The one-dimensional soft-Coulomb model of He₃²⁺

Four electrons on a continuous line repel by w(r) = 1/√(r² + 1), in atomic units. Fixed nuclei of charges 2, 2 and 2 at x = −1.5, 0 and 1.5 attract each with v(x) = −2/√((x + 1.5)² + 1) − 2/√(x² + 1) − 2/√((x − 1.5)² + 1). E is the lowest singlet, and E′ the second singlet. Nuclear repulsion is not included.

Bounds, including those on v, orbital energies and Onsager's cost, are rounded outwards (lower ones down, upper ones up). Gaps and the percentage recovered come from the printed numbers.

Cutting the line at ±11 with Neumann conditions can only lower E, and v ≥ −0.550 outside. With one, two, three or four electrons out there, their repulsion dropped and the rest bounded as below, the energy is at least −9.087 − 0.550 = −9.637, −6.979 − 2 × 0.550 = −8.079, −3.846 − 3 × 0.550 = −5.496 or −4 × 0.550 = −2.200. So a lower bound for |x| < 11 holds on the whole line, up to −9.637.

At the nuclei, v(0) = −2/√3.25 − 2 − 2/√3.25 = −4.219 and v(1.5) = −2/√10 − 2/√3.25 − 2 = −3.742. Inside the cuts, orbitals 1 to 4 have energies of at least −3.846, −3.175, −2.495, −1.862. Dropping w gives E ≥ −2 × 3.846 − 2 × 3.175 = −14.042.

Onsager: w is positive definite, so the four electrons with countercharges 1.3, 1.2 and 1.3 at −1.5, 0 and 1.5 have energy ≥ 0, self-terms included. In place of their repulsion, v becomes −0.7/√((x + 1.5)² + 1) − 0.8/√(x² + 1) − 0.7/√((x − 1.5)² + 1), at a cost of ½(4 + 1.3² + 1.2² + 1.3²)w(0) + 3.12w(1.5) + 1.69w(3) ≤ 6.676. The new levels inside the cuts give E ≥ −2 × 1.342 − 2 × 0.927 − 6.676 = −11.214, recovering 83% of w's effect (about 3.40).

A preliminary trial state gives E ≤ −10.63. Bazley's inequality w ≥ P[P(w + c)⁻¹P]⁻¹P − c holds for any projection P and shift c > 0. If P keeps the orbital products with energy under the cutoff −10.63 + 6c, all others stay at or above −10.63, and a finite matrix gives the bound. Projected singly, the pairs in the orbitals (1,1,2,2), even or odd under exchange, would trade means for harmonic means:
pair | number | ⟨w⟩ | 1/⟨1/(w + 0.1)⟩ − 0.1
(1,1) even | 1 | 0.743 | 0.684
(1,2) odd | 3 | 0.622 − 0.123 ≈ 0.499 | 0.459
(1,2) even | 1 | 0.622 + 0.123 ≈ 0.745 | 0.687
(2,2) even | 1 | 0.600 | 0.497
First order is about −14.042 + 0.743 + 3 × 0.499 + 0.745 + 0.600 ≈ −10.457. The cutoff −10.03 keeps 71 singlets and gives −10.649. The best trial state's main configurations in the first eight orbitals have these uncertified weights.
orbitals | energy | in that matrix's lowest state | in the best trial state
(1,1,2,2) | −2 × 3.846 − 2 × 3.175 = −14.042 | 0.8688 | 0.8649
(1,1,2,4) | −2 × 3.846 − 3.175 − 1.862 = −12.729 | 0.0680 | 0.0700
(1,2,2,3) | −3.846 − 2 × 3.175 − 2.495 = −12.691 | 0.0532 | 0.0539
(1,1,3,3) | −2 × 3.846 − 2 × 2.495 = −12.682 | 0.0088 | 0.0092
(1,2,3,4) | −3.846 − 3.175 − 2.495 − 1.862 = −11.378 | 0.0003 | 0.0003
all others | – | 0.0009 | 0.0017

Rayleigh–Ritz with walls at ±11 gives upper bounds, and gaps are relative to w's effect, 3.40.
c | cutoff | Neumann states | lower | upper | gap | time
0.1 | −10.03 | 71 | −10.649 | −10.635 | 0.41% | 0.13 s
0.3 | −8.83 | 198 | −10.6418 | −10.6367 | 0.15% | 0.19 s
0.7 | −6.43 | 1022 | −10.6384 | −10.6372 | 0.035% | 1.3 s
So −10.6384 ≤ E ≤ −10.6372. The trial state has ⟨Σw⟩ ≈ 3.22 and largest natural occupations 1.995, 1.977, 0.023, 0.004, with 1.406, 1.188 and 1.406 electrons nearest to x = −1.5, 0 and 1.5.

The same method encloses the other state.
state | bound without w (inside the cuts) | main orbitals and weight | lower | upper | minus E
second singlet | −13.362 | (1,1,2,3), 78% | −10.00870 | −10.00775 | [0.62850, 0.63065]

Moving the three nuclei gives:
spacings | nuclear repulsion | that plus E | E′ − E
0.5, 0.5 | 8w(0.5) + 4w(1) = 9.9838 | [−2.3825, −2.3804] | [0.7127, 0.7185]
1, 1 | 8w(1) + 4w(2) = 7.4457 | [−4.1194, −4.1163] | [0.7043, 0.7101]
1.5, 1.5 | 8w(1.5) + 4w(3) = 5.70251 | [−4.9359, −4.9346] | [0.62850, 0.63065]
2, 2 | 8w(2) + 4w(4) = 4.5479 | [−5.2206, −5.2167] | [0.5096, 0.5172]
3, 3 | 8w(3) + 4w(6) = 3.1874 | [−5.2279, −5.2254] | [0.2740, 0.2833]
The total falls at each step outwards.